Rabi-coupled bosons on the diamond lattice at filling 1/2

Each site of the infinite diamond lattice holds any number of bosons a and b, with n = n_a + n_b. A site has 4 neighbours.
H = −Σ_⟨ij⟩ K_ij + Σ u_i, with K_ij = a_i†a_j + b_i†b_j + h.c. and u = 20n_a(n_a − 1) + 20n_b(n_b − 1) + 20n_a n_b − (2/3)(a†b + b†a).
Bound e, the lowest energy per site at mean density ⟨n⟩ = 1/2.

Bounds and percentage ranges are rounded outwards (lower ends down, upper ends up), and the tail's coefficients down. Gaps and other percentages come from the printed numbers.

Anderson's bound writes H as a sum of overlapping cluster Hamiltonians h, each at least its lowest level. Single bonds need no chemical potential here. Each h conserves N = Σ n, so small N can be diagonalized (levels at or near the minimum are rounded down, to certified floors). For the tail of large N, h is bounded by a sum of one-site floors, since ±K_ij ≤ n_i + n_j, and minimizing over the composition, with a†b + b†a ≤ n, gives u ≥ 15n² − (62/3)n.
A bond has h = −K₁₂ + ¼(u₁ + u₂). On |b, b⟩, |a, b⟩, |a, a⟩, |b², 0⟩, |ab, 0⟩, |a², 0⟩ (symmetrized) it is [0, −(1/6)√2, 0, −2, 0, 0; −(1/6)√2, 0, −(1/6)√2, 0, −2, 0; 0, −(1/6)√2, 0, 0, 0, −2; −2, 0, 0, 10, −(1/6)√2, 0; 0, −2, 0, −(1/6)√2, 5, −(1/6)√2; 0, 0, −2, 0, −(1/6)√2, 10]. For N = 0…2 the lowest levels are 0, −1.1667, −0.909. For whole n the floor is 3.75n² − (37/6)n ≥ 5n − 89/12 on each end, so h ≥ 5N − 89/6, which is at least 0.1666 from N = 3 on. So e ≥ 2 × (−1.1667) ≥ −2.334.

For the star of bonds around a site, let h be 0.52u + 0.77n at the centre, plus the mean of 0.48u + 0.7n − 2K over its 4 neighbours. For N = 0…7 the lowest levels are 0, −0.754, −0.9911, −0.9916, −0.755, 0.031, 2.332, 4.885. For whole n the floor is 7.8n² − 11.977n ≥ 3n − 7.177 on the centre and 1.8n² − 2.805n ≥ 3n − 4.41 on each of 4 tips, so h ≥ 3N − 24.817, which is at least −0.817 from N = 8 on. The stars add up to H with u replaced by u + 1.47n, so e ≥ −0.735 − 0.9916 ≥ −1.727.

Trial states bound e from above. The best Gutzwiller product of one-site states that was found has probabilities P(0), P(1), … ≈ 0.506, 0.488, 0.006, <0.001, … with |⟨a⟩| = 0.40 and |⟨b⟩| = 0.40. From its unrounded amplitudes, on-site energy −0.1809 and hopping −1.3058 give e ≤ −1.486. Products of clusters of 2 sites, holding 1/4 of the bonds, give −1.506. Those of 4 sites, holding 3/8 of the bonds, give −1.517.

In the table, a cluster's bonds first have equal weights within a class, each with its share of its ends. Then each u, n and bond gets its own weight. The chemical potential is optimized for every entry. Sectors up to the listed N are certified one by one, on symmetric states, which hold the lowest level by Perron–Frobenius. Gaps from the reweighted bounds to −1.517 are relative to T = 1.33, the size of the hopping energy in the cluster product.
clusters | sites | N ≤ | states in the largest sector | e ≥ (equal) | e ≥ (reweighted) | gap | seconds
bonds | 2 | 18 | 670 | −2.334 | −2.334 | 61% | 0.2
pairs of adjacent bonds | 3 | 5 | 136 | −1.880 | −1.880 | 27% | 0.1
stars | 5 | 8 | 1813 | −1.727 | −1.727 | 16% | 0.3
hexagons | 6 | 9 | 14450 | −1.798 | −1.798 | 21% | 0.8

For the stars, leaving the weights of n or of u unoptimized gives −1.727 or −1.727. With all weights free, also making equivalent sites agree on every P(n) up to n = 4 adds nothing visible. At the reweighted optimum (−1.727) the 5-site cluster has N = 2 and 3 with weights 0.50 and 0.50, and P(n) ≈ 0.506, 0.489, 0.005, <0.001, … on a site of degree 4, against 0.506, 0.488, 0.006, <0.001, … in the cluster product. Thus −1.727 ≤ e ≤ −1.517, and the Gutzwiller bound is too high by 2.3% to 19% of T.

With the hopping scaled by s, using reweighted stars:
s | e ≥ | Gutzwiller e ≤
1/4 | −0.652 | −0.592
1/2 | −0.992 | −0.871
3/4 | −1.351 | −1.169
5/4 | −2.117 | −1.822
3/2 | −2.521 | −2.174
2 | −3.360 | −2.921
As e is concave in s, the true hopping energy at s = 1 is at least (−3.36 + 1.517)/1 = −1.843 and at most (−1.517 + 0.652)/0.75 < −1.153.